A lower bound worked in full for HAsSe, (4e, 3o)

The model geometry is Cs, with these bond lengths in Å: As–Se 2.18; As–H 1.55. Angle: H–As–Se 100°. H is the Coulomb Hamiltonian of 4 electrons in the 3 natural orbitals of a ¹A′ CASSCF/cc-pVTZ solution, with 32 inner orbitals (24 a′, 8 a″) kept full.

Orbitals (Cs labels; main atomic weights):
1 (a′): mainly s; As 4s 50%, Se 4s 26%
2 (a″): π(As–Se); Se 4p 57%, As 4p 42%
3 (a″): π*(As–Se); As 4p 56%, Se 4p 43%

With E_pq = Σ_σ a†_pσ a_qσ, and leaving out the constant energy of the nuclei and inner orbitals, H = Σ h_pq E_pq + ½ Σ (pq|rs)(E_pq E_rs − δ_qr E_ps). The integrals below, rounded to whole millihartrees (mEh), define this finite model, whose lower bounds say nothing about the continuum. Those not related to them by permutation symmetry are zero.
h₁₁ = −1568, h₂₂ = −1263, h₃₃ = −1119, h₂₃ = 4
(11|11) = 355, (22|22) = 331, (33|33) = 330, (11|22) = 297, (11|33) = 315, (22|33) = 321
(12|12) = 30, (13|13) = 54, (23|23) = 98
(11|23) = −21, (12|13) = −9, (22|23) = 22, (23|33) = 2

Enclose its lowest singlet energy E by a trial state and a certificate short enough to check.

Energy bounds are rounded outwards (lower ones down, upper ones up), and floors on eigenvalues are rounded down. Gaps come from the printed energies.

The determinant Φ with occupations |220⟩ has E₀ = 2h₁₁ + 2h₂₂ + (11|11) + (22|22) + 4(11|22) − 2(12|12) = −3848. These orthogonal functions have its spin:
E₃₂²Φ/2, with coupling to Φ (23|23) = 98, lies −2h₂₂ + 2h₃₃ − (22|22) + (33|33) − 4(11|22) + 4(11|33) + 2(12|12) − 2(13|13) = 311 above it
E₃₁²Φ/2, with coupling to Φ (13|13) = 54, lies −2h₁₁ + 2h₃₃ − (11|11) + (33|33) − 4(11|22) + 4(22|33) + 2(12|12) − 2(23|23) = 833 above it
On Φ and these, H − E₀ has the lower triangle [0; 98, 311; 54, 30, 833]. The coefficients 1, −0.28, −0.05 give E ≤ −3848 − 32.9751/1.0809 ≤ −3878.50. Full CI, which is numerically exact, gives E ≤ −3878.515, so the correlation energy E₀ − E is 30.515 mEh.

On 4 electrons, H is a sum over pairs of K = (h + h′)/3 + v, where h and h′ act on the pair's two electrons and v is their repulsion. A singlet has on average 3 singlet and 3 triplet pairs. Each costs at least K's lowest eigenvalue for its spin (the D condition). The normalized pair 11 has 2×(−1568)/3 + 355 = −690.3, and 12 has (−1568 − 1263)/3 + 297 ± 30. Here are K's blocks, as rounded lower triangles, each with a floor on its eigenvalues that was proved by exact elimination.
Singlet 11, 22, 23, 33: [−690.3; 30.0, −511.0; −12.7, 33.0, −375.0; 54.0, 98.0, 4.7, −416.0] ≥ −702.2
Singlet 12, 13: [−616.7; −28.7, −526.7] ≥ −625.1
Triplet 12, 13: [−676.7; −10.7, −634.7] ≥ −679.3
Triplet 23: −571.0
So E ≥ −3×702.2 − 3×679.3 = −4144.5, a gap of 872% of the correlation energy.

Holes give the Q condition. The full shell has the Fock elements F₁₁ = −1568 + 355 + 2×297 − 30 + 2×315 − 54 = −73, F₂₂ = −1263 + 331 + 2×297 − 30 + 2×321 − 98 = 176, F₃₃ = −1119 + 330 + 2×315 − 54 + 2×321 − 98 = 331 and F₂₃ = −5, and the energy tr(h + F) = −3516. Its 2 holes have −F for h and the same repulsion, and form one singlet pair.
Singlet 11, 22, 23, 33: [501.00; 30.00, −21.00; −12.73, 38.18, −88.00; 54.00, 98.00, 9.90, −332.00] ≥ −362.52
Singlet 12, 13: [224.00; −25.00, 111.00] ≥ 105.71
So E ≥ −3516 − 362.52 = −3878.52, which is exact but for rounding, since any state of one pair is allowed.